Weighted clusters for the SU(3) Heisenberg model on a five-coordinated tetragonal net, J = (1, 1, 1)

SU(3) spins, each with three colours, sit on an infinite five-coordinated tetragonal net. Its 3D cell has four sites (A1 to A4), and A4(0,0,1) is A4 shifted by (0,0,1) cells. Each cell's ten bonds form three symmetry classes:
class 1, J₁ = 1: A1–A2, A1–A4, A2–A3, A3–A4(0,0,1) (making chains)
class 2, J₂ = 1: A1–A3(0,1,0), A2–A4(1,0,0) (making dimers)
class 3, J₃ = 1: A1–A2(−1,0,1), A1–A4(0,1,0), A2–A3(0,1,1), A3–A4(1,0,1) (making chains)
H = Σ J Pᵢⱼ counts each bond once. Pᵢⱼ swaps two sites' colours. Bound the ground-state energy per site, e.

Bounds are rounded outwards (lower ones down, upper ones up), and a tiny safety margin can shift even round values. Gaps and percentages come from the printed numbers.

Let p₁, p₂, p₃ be the means of ⟨P⟩ over each class. Then e = p₁ + 0.5 p₂ + p₃. The contents of Young diagrams with at most three rows show 2p₁ + p₂ + 2p₃ ≥ −2 on a five-arm star (A1, A2, A4, A3(0,1,0), A4(0,1,0), A2(−1,0,1)). Multiplying by 0.5 gives e ≥ −1.0000.

Any state bounds e from above. These repeat a unit along the given cell vectors, perhaps with commuting or disjoint gates on top, so that interval arithmetic can evaluate them on the infinite lattice.
optimized unit | repeated by | e ≤
eight unentangled spins | (1,0,0) (0,1,0) (0,0,2) | 10⁻⁶
one 8-site cluster | (1,0,0) (0,1,0) (0,0,2) | −0.3241
one 8-site cluster joined by two 3-site and one 2-site gate | (1,0,0) (0,1,0) (0,0,2) | −0.4203

For Anderson's cluster bound, spread one cell's total couplings, 4 for p₁, 2 for p₂ and 4 for p₃, over the matching terms in a cluster, to make an operator W. Averaged over its symmetry copies, ⟨W⟩ = 4e in the ground state, so e ≥ λ/4 for its lowest eigenvalue λ. The weights can be tuned, and other terms added with weights that cancel over equivalent places, since neither changes that average. These are five of 38 clusters tried with tuned weights, each the best trade-off of bound and simplicity in its size range, except III, picked as a weaker contrast:
I, A1 with its five neighbours: A1, A3(0,1,0), A2, A4, A4(0,1,0), A2(−1,0,1)
II, A1 with its five neighbours and two further sites: A1, A3(0,1,0), A2, A4, A4(0,1,0), A2(−1,0,1), A4(0,1,1), A2(0,0,−1)
III, a hexagon with two of its 18 neighbours: A1, A4, A2(−1,0,0), A3(−1,0,0), A4(0,0,1), A2(−1,0,1), A1(0,0,1), A3(−1,0,1)
IV, A1 with its five neighbours and three further sites: A1, A3(0,1,0), A2, A4, A4(0,1,0), A2(−1,0,1), A2(0,0,−1), A3(0,0,−1), A2(−1,0,0)
V, A1 with its five neighbours and five further sites: A1, A3(0,1,0), A2, A4, A4(0,1,0), A2(−1,0,1), A2(0,0,−1), A3(0,0,−1), A4(1,0,0), A3, A1(0,−1,0)

The table has certified lower bounds on e, with the number of free weights in brackets. The gap is from a row's best bound to the best trial state's energy, relative to 1.2536, that state's depth below the infinite-temperature energy 5/6.
cluster | sites | bonds by class | equal weights | tuned weights | added pair terms | added three-site terms | gap | seconds
I | 6 | 2+1+2 | −1.0001 | −1.0001 (2) | none free | none free | 46% | 0.1
II | 8 | 3+1+3 | −1.2835 | −1.0001 (4) | −1.0001 (10) | −1.0001 (20) | 46% | 0.3
III | 8 | 4+2+2 | −1.7094 | −1.5967 (2) | −1.5656 (5) | −1.5628 (7) | 91% | 0.5
IV | 9 | 4+2+3 | −1.4457 | −1.0001 (6) | −1.0001 (15) | −0.9995 (28) | 46% | 2
V | 11 | 5+3+5 | −1.4018 | −1.0001 (10) | −1.0001 (30) | not run | 46% | 12
On IV, tuned weights close 43% of the gap from −1.4457, added pair terms none and added three-site terms 0.059%. The 6 sites of I beat the 8 of III by 0.5627.

Number the sites of I from 1 to 6. Equal weights put 2 for p₁ on 1–3, 1–4; 2 for p₂ on 1–2; 2 for p₃ on 1–5, 1–6. For the Young diagrams [3,2,1], [4,1,1], [2,2,2], [5,1], [4,2], W's lowest levels are −4.0000, −4.0000, −2.0000, −2.0000, 0.0000, and no other sector goes below the least of them. Interval Cholesky factorization proves W ≥ −4.0001, so e ≥ −1.0001.

The best lower bound is the table's entry for IV with added three-site terms, whose certificate isn't printed. So −0.9995 ≤ e ≤ −0.4203, which is 0.4203 to 0.9995 below the unentangled state's 0. Diagonalizing 8 sites with periods (1,1,0) (1,−1,−1) (0,0,1) gives an uncertified −0.5000.
uncertified mean | optimum of cluster IV | best trial state | difference × coefficient in e
p₁ | −0.3830 | −0.2490 | 0.1340
p₂ | −0.3735 | −0.2034 | 0.0851
p₃ | −0.4298 | −0.0697 | 0.3601
The last column adds up to 0.5792, which is cluster IV's gap.

Retuning cluster I, without added terms, at other values of J₃ gives these bounds, beside its uncertified means:
J₃ | e ≥ | p₁ | p₂ | p₃
0.25 | −0.9550 | −0.66 | −0.66 | 0.11
0.5 | −0.9431 | −0.62 | −0.62 | −0.01
0.75 | −0.9599 | −0.58 | −0.58 | −0.12
1.25 | −1.1833 | −0.15 | −0.15 | −0.76
1.5 | −1.3802 | −0.11 | −0.11 | −0.81
2 | −1.8028 | −0.04 | −0.04 | −0.87
Used as a trial state at another J₃, the original ground state has energy e + (p₃)(J₃ − 1), which can't be below that row's bound. Since e ≤ −0.4203, J₃ = 0.25 gives p₃ ≤ (−0.9550 + 0.4203)/(−0.75) ≤ 0.713.